A three-state model of the kinetic energy of CaCl⁻, bounded by hand

CaCl⁻ has a bond of 2.56 Å, with z pointing from Ca to Cl. Take the Coulomb Hamiltonian Ĥ of 8 electrons (30 more are frozen) in 6 orbitals: 10σ² 4π⁴ 11σ² of Hartree–Fock (RHF) in def2-TZVP, and the span of their 2 most occupied MP2 natural virtuals. A is the kinetic energy, ½Σp² over the 8 active electrons (in Eh).

Keep only the RHF determinant Φ and the normalized parts 11σ² → 5π² of ĤΦ and 4π → 5π of AΦ. In that order, rounding defines a finite model. With rows separated by semicolons, the energy above Φ's, in 0.01 Eh, is
H = [0, 7, 0; 7, 21, 0; 0, 0, 34],
and A = 13.251 + 0.1B, with
B = [0, 0, 8; 0, 3, 0; 8, 0, −15].
Enclose ⟨B⟩ in the lowest eigenvector ψ of H, whose eigenvalue is E₀. Bounds are rounded outwards.

The bounds on s² and 2sΔ, and the second proof's energy U, are rounded up before they are used. Widths and the percentage come from the printed numbers.

Without its first row and column, H has Gershgorin discs that start at 21 and 34. By interlacing, its second eigenvalue is at least β = 21. The discs of B give −23 ≤ B ≤ 8. A trial vector with mean energy U and variance σ² is within an angle of ψ whose sine s obeys s² ≤ σ²/(σ² + (β − U)²). If B has mean b and variance Δ² in it, splitting ψ along and across it gives b − 2sΔ − s²(b + 23) ≤ ⟨B⟩ ≤ b + 2sΔ + s²(8 − b).

Φ itself has U = b = 0, σ² = 7² = 49 and Δ² = 8² = 64. So s² ≤ 49/(49 + 21²) ≈ 0.100, 2sΔ ≤ 5.06, and ⟨B⟩ lies in [−8, 6].

First-order perturbation theory gives (1, −7/21, 0/34), and 20 times that rounds to v = (20, −7, 0). Then v·v = 449, Hv = (−49, −7, 0) and Bv = (0, −21, 160), so U = −931/449 ≈ −2.07350, σ² = 2450/449 − U² ≈ 1.1572, b = 147/449 ≈ 0.327 and Δ² = 26041/449 − b² ≈ 57.89. So s² ≤ 1.1572/(1.1572 + 23.073²) ≈ 0.00217, 2sΔ ≤ 0.709, and ⟨B⟩ lies in [−0.5, 1.1].

Correcting each entry but the first by its residual over H_ii − U gives (20, −7 + 21.5/23.1, 0/36.1), and 5 times that rounds to v = (100, −30, 0). Then v·v = 10900, Hv = (−210, 70, 0) and Bv = (0, −90, 800), so U = −23100/10900 ≈ −2.11926606, σ² = 49000/10900 − U² ≈ 0.0041242, b = 2700/10900 ≈ 0.248 and Δ² = 648100/10900 − b² ≈ 59.40. So s² ≤ 0.0041242/(0.0041242 + 23.119²) ≈ 7.72×10⁻⁶, 2sΔ ≤ 0.0429, and ⟨B⟩ lies in [0.204, 0.291].

Correcting each entry but the first by its residual over H_ii − U gives (100, −30 − 6.4/23.1, 0/36.1), and 5 times that rounds to v = (500, −151, 0). Then v·v = 272801, Hv = (−1057, 329, 0) and Bv = (0, −453, 4000), so U = −578179/272801 ≈ −2.119416718, σ² = 1225490/272801 − U² ≈ 0.00032171, b = 68403/272801 ≈ 0.251 and Δ² = 16205209/272801 − b² ≈ 59.34. So s² ≤ 0.00032171/(0.00032171 + 23.119²) ≈ 6.02×10⁻⁷, 2sΔ ≤ 0.0120, and ⟨B⟩ lies in [0.238, 0.263].

A second proof needs no gap. If H + λB − L is positive, its mean in ψ gives λ⟨B⟩ ≥ L − E₀ ≥ L − U, with U = −2.11941 from the last v. Each L is just under the lowest eigenvalue of H + λB, found numerically, at the best of 12 round λ of each sign. For λ = 0.005 and L = −2.11822 that matrix is [2.11822, 7, 0.04; 7, 23.13322, 0; 0.04, 0, 36.04322]. Eliminating from the last row up, exactly but shown rounded, leaves [2.118176, 7; 7, 23.13322], and finally 2.118176 − 7²/23.13322 ≈ 1×10⁻⁵. All pivots are positive, so ⟨B⟩ ≥ (−2.11822 + 2.11941)/0.005 = 0.238.

For λ = −0.005 and L = −2.12074 that matrix is [2.12074, 7, −0.04; 7, 23.10574, 0; −0.04, 0, 36.19574]. Eliminating from the last row up, exactly but shown rounded, leaves [2.120696, 7; 7, 23.10574], and finally 2.120696 − 7²/23.10574 ≈ 1×10⁻⁵. All pivots are positive, so ⟨B⟩ ≤ (−2.12074 + 2.11941)/(−0.005) = 0.266.

The first proof's best interval is 1.1 times narrower than the second's. Together they put ⟨B⟩ in [0.238, 0.263], and this model's ⟨A⟩ in [13.2748, 13.2773] Eh. Diagonalization (uncertified) gives E₀ = −2.11943, a second eigenvalue of 23.1 against β = 21, and ⟨B⟩ = 0.252, of whose size the width is 9.9%. With all ¹A₁ states of these orbitals, ⟨A⟩ would be 13.27; the bounds cover neither the truncation nor the rounding.